Stretching zero-point energy of BCl₂

Consider the 2 bonds of BCl₂, leaving out all other motion: 1 and 2 are B–Cl (1.728 Å, a = 1.76 Å⁻¹). With Δrᵢ a bond's extension and aᵢ its Morse parameter, let xᵢ = aᵢΔrᵢ ∈ ℝ, pᵢ = −i∂/∂xᵢ and yᵢ = 1 − exp(−xᵢ). Wilson's kinetic matrix and B3LYP/def2-TZVPP force constants, rounded and without couplings under 0.4%, give symmetric matrices g and f. In cm⁻¹, H = p·gp + y·fy, with

p·gp = 6.24(p₁² + p₂²) − 5.6p₁p₂,
y·fy = 29300(y₁² + y₂²) + 6500y₁y₂.

Bound its lowest eigenvalue E. All claims are about this model, not about experiment.

Bounds, including any figure marked "at least" or "at most", are rounded outwards (lower ones down, upper ones up); within lower bounds, ε and d·η/2 are rounded up, and the bonds' energies down, while the full N is shrunk slightly. The percentages below come from the printed numbers.

Uncoupled, each bond would be a Morse oscillator with energy √(gᵢᵢfᵢᵢ) − gᵢᵢ/4, in all 2·426.029 = 852.058. Since |2gᵢⱼpᵢpⱼ| ≤ ε(gᵢᵢpᵢ² + gⱼⱼpⱼ²) for ε = |gᵢⱼ|/√(gᵢᵢgⱼⱼ), and likewise for f, paying for the cross terms leaves the shares (0.551, 0.551) of the gᵢᵢ and (0.889, 0.889) of the fᵢᵢ. So E ≥ 2·298.4 = 596.8, and with one quantum in bond 1 the next level is at least 1188.45.

Completing a square with any vector field F(x) gives p·gp ≥ div F − F·g⁻¹F. Take F = N(y − η) for a matrix N with diagonal d, so that div F = Σdᵢ(1 − yᵢ), and put η = f⁻¹d/2. What remains is a quadratic form, and

E ≥ tr N − d·η/2 whenever f − Nᵀg⁻¹N ⪰ 0.

For N = diag(334.6, 334.6) that matrix has the pivots 6830, 8.63, and E ≥ 669.2 − 1.72. The choice N = √(gf) makes the matrix vanish. Its trace is half the sum of the harmonic frequencies 669.2, 970.6, which before their rounding is at least 819.89. It has d = (409.95, 409.95) and η = (0.00630, 0.00630), whose unrounded values give d·η/2 ≤ 2.59. A rounded version that passes the test exactly is N = [409.94, −75.33; −75.33, 409.94], which gives 817.29.

From above, take the product of exp(−bᵢ(1 − mᵢ)xᵢ + bᵢyᵢ), with b = (68.52, 68.52) and means ⟨y⟩ = m = (0.00657, 0.00657). Its energy is 424.76 (kinetic) + 424.80 (variances) + 2.81 (m·fm). Ritz's method multiplies it by polynomials in y. Each distance below is to the best opposite bound, 817.4155 or 817.4213, relative to the anharmonic correction 2.59.

method | bound | distance | time
N diagonal | ≥ 667.48 | 5790% | 20 ms
N full (4 entries) | ≥ 817.30 | 4.7% | 2 ms
degree 0 (1 function) | ≤ 852.4 | 1350% | 10 ms
degree 2 (6 functions) | ≤ 819.1 | 65% | 10 ms
degree 4 (15 functions) | ≤ 817.52 | 4.0% | 10 ms
degree 6 (28 functions) | ≤ 817.428 | 0.48% | 10 ms
degree 8 (45 functions) | ≤ 817.4213 | 0.22% | 20 ms

Temple's inequality, with the variance 2.086 at degree 8 and the next level's bound 1188.45, gives E ≥ 817.4155. That beats the full N. So 817.4155 ≤ E ≤ 817.4213 for BCl₂, and the uncoupled value is too high by at least 34.

Relative to the diagonal, bonds 1 and 2 are coupled by −0.449 in g and 0.111 in f, and their y's have correlation −0.288 in the Ritz state. Ignoring it costs at most 150 from below (N diagonal) and at most 35 from above (a product).

Gaps and ratios use the printed bounds unless stated. Intermediate decimals and uncertified values are each rounded from full precision. The final lower bound is from Temple's inequality. The rounded N that is printed proves less.